Lehmann's bounds on three ¹Σ⁺ levels of BeHe₂⁶⁺ (line with spacings R and 3R/2, R = 1 bohr)

Two electrons move in the continuum around fixed nuclei: He(1), Be and He(2) lie on a line in that order, with spacings R and 3R/2, where R = 1. In atomic units Ĥ = h₁ + h₂ + 1/r₁₂, with h = −∇²/2 − 2/r_He(1) − 4/r_Be − 2/r_He(2). Energies omit the nuclear repulsion, 8/1 + 8/1.5 + 4/2.5 ≈ 14.933. The point group is C∞v, of whose rotations about the z axis only multiples of 45° are used to sort the states. In the sector ¹Σ⁺ (totally symmetric), the levels are E₀ ≤ E₁ ≤ …, with each multiplet counted once. Enclose the lowest few together.

Energy bounds are rounded outwards (lower ones and ρ down, upper ones up), and certified gaps are rounded up. Heights above E₀ and their percentages come from the printed bounds.

The states of h below −1.54 are counted by the eigenvalues above 1 of its Birman–Schwinger kernel. Expanding that in 1950 Sturmians, with a bound on the rest, shows that eigenvalue number 31 is at most 0.981, so there are only 30: 10×σ + 6×π + 3×δ + φ. Gaussian orbitals |i⟩ approximate those, and 6×σ + 3×π + δ more allow for correlation. Bounds on their residuals prove h ≥ Σ eᵢ|i⟩⟨i| − 1.54(1 − P), where P projects on all 44. These are the main ones used below, with their radius about the centre of charge, their mean inverse distance from each kind of centre (which shows where they sit) and their e:

orbital | √⟨r²⟩ | ⟨1/r_He(1)⟩ | ⟨1/r_Be⟩ | ⟨1/r_He(2)⟩ | e
1σ | 0.462 | 1.04 | 3.98 | 0.66 | −11.362
2σ | 1.17 | 2.12 | 1.20 | 0.58 | −6.327
3σ | 1.36 | 0.67 | 0.96 | 1.79 | −5.545
4σ | 1.5 | 0.64 | 0.99 | 0.98 | −3.844
5σ | 1.8 | 0.88 | 0.88 | 0.68 | −3.125
6σ | 2.3 | 0.77 | 0.66 | 0.45 | −2.721
7σ | 2.3 | 0.54 | 0.54 | 0.74 | −2.460

Without repulsion a configuration has its bare energy, the sum of its e. A state with an electron outside P is only known to lie above −11.362 − 1.54 = −12.902, a ceiling on every bound from these orbitals. Bazley's projection restores part of the repulsion: by Cauchy–Schwarz, 1/r₁₂ is at least the operator that is (Q r₁₂ Q)⁻¹ on a set Q of configurations and 0 elsewhere, so that replacement lowers every level.

Alone in Q, a configuration is lifted by 1/⟨r₁₂⟩, which is less than its true ⟨1/r₁₂⟩, while the others stay at their bare energies. The lowest few are:

sector | configuration | bare | ⟨r₁₂⟩ | bare + 1/⟨r₁₂⟩ | ⟨1/r₁₂⟩
¹Σ⁺ | (1σ)² | −11.362 − 11.362 = −22.724 | 0.5518 | −20.91 | 2.48
¹Σ⁺ | 1σ 2σ | −11.362 − 6.327 = −17.689 | 1.038 | −16.73 | 1.25
¹Σ⁺ | 1σ 3σ | −11.362 − 5.545 = −16.907 | 1.431 | −16.21 | 0.910
¹Σ⁺ | 1σ 4σ | −11.362 − 3.844 = −15.206 | 1.452 | −14.52 | 0.942
¹Σ⁺ | 1σ 5σ | −11.362 − 3.125 = −14.487 | 1.618 | −13.87 | 0.902
¹Σ⁺ | 1σ 6σ | −11.362 − 2.721 = −14.083 | 2.166 | −13.62 | 0.629
¹Σ⁺ | 1σ 7σ | −11.362 − 2.460 = −13.822 | 2.259 | −13.38 | 0.535

That projection supplies a ρ ≤ Eₙ. Take the lowest n Ritz functions ψ of K correlated Gaussians, with upper bounds λ and residuals r = (Ĥ − λ)ψ. If their matrix of (Ĥ − x)(Ĥ − ρ) has k negative eigenvalues, then at least k levels lie between x and ρ, so Eₙ₋ₖ > x. That is Lehmann's bound. Even with half its kinetic energy, h is certified to stay above −22. So with T the electrons' kinetic energy and any s > 0, Ĥ + c ≥ (T + s)/2 for c = 44 + s/2. Dividing the product by Ĥ + c gives a weighted bound, in which (ρ + c)μ takes the place of ‖r‖² when x is near λ, for a certified μ ≥ 2⟨r|(T + s)⁻¹|r⟩. For comparison, "one by one" estimates the gap from applying that to single functions from the top down, each taking as its ρ the better of the result for the level above and Bazley's bound on it.

¹Σ⁺ has 16·17/2 (σ⊗σ) + 9·10/2 (π⊗π) + 4·5/2 (δ⊗δ) + 1·2/2 (φ⊗φ) = 192 configurations. With Q made from the lowest orbitals:

orbitals | size of Q | E₀ ≥ | E₁ ≥ | E₂ ≥ | E₃ ≥
1 | 1 | −20.912 | −17.689 | −16.907 | −15.206
2 | 3 | −20.890 | −16.907 | −16.702 | −15.206
3 | 6 | −20.853 | −16.702 | −16.164 | −15.206
5 | 7 | −20.846 | −16.702 | −16.163 | −15.206
8 | 13 | −20.816 | −16.692 | −16.153 | −14.487
12 | 25 | −20.799 | −16.652 | −16.127 | −14.463
18 | 47 | −20.788 | −16.649 | −16.124 | −14.439
30 | 83 | −20.778 | −16.638 | −16.116 | −14.436
37 | 134 | −20.747 | −16.620 | −16.101 | −14.395
44 | 192 | −20.583 | −16.566 | −16.055 | −14.362

Take n = 3, ρ = −14.362, s = 10 and c = 49. In brackets is each Ritz value's gap to its weighted lower bound, with both rounded outwards:

K | λ₀ | λ₁ | λ₂ | seconds
12 | −20.283 (1.640) | −16.379 (4.886) | −15.818 (4.189) | 0.2
24 | −20.375 (0.254) | −16.481 (1.479) | −15.957 (1.657) | 0.5
48 | −20.391 (0.043) | −16.517 (0.209) | −15.998 (0.370) | 1.3
96 | −20.3940 (0.0063) | −16.522 (0.035) | −16.006 (0.047) | 3.9
192 | −20.39438 (0.00066) | −16.5233 (0.0030) | −16.0077 (0.0047) | 14
384 | −20.394424 (0.000069) | −16.52338 (0.00037) | −16.00785 (0.00065) | 58

At K = 384, the certified gaps compare with the estimates from the matrix's diagonal alone:

level | ‖r‖²/(ρ − λ) | unweighted gap | μ(ρ + c)/(ρ − λ) | weighted gap | one by one
E₀ | 1.52/6.032424 ≈ 0.25 | 0.26 | 1.19×10⁻⁵·34.638/6.032424 ≈ 6.8×10⁻⁵ | 0.000069 | 0.00010
E₁ | 1.31/2.16138 ≈ 0.61 | 0.61 | 2.26×10⁻⁵·34.638/2.16138 ≈ 0.00036 | 0.00037 | 0.0014
E₂ | 1.49/1.64585 ≈ 0.91 | 0.91 | 3.08×10⁻⁵·34.638/1.64585 ≈ 0.00065 | 0.00065 | 0.00065

level | leading configurations (uncertified) | best enclosure | height above E₀
E₀ | (1σ)² 98% | [−20.394493, −20.394424] | —
E₁ | 1σ 2σ 92%, 1σ 3σ 5% | [−16.52375, −16.52338] | [3.870674, 3.871113] (±0.0057%)
E₂ | 1σ 3σ 91% | [−16.00850, −16.00785] | [4.385924, 4.386643] (±0.0082%)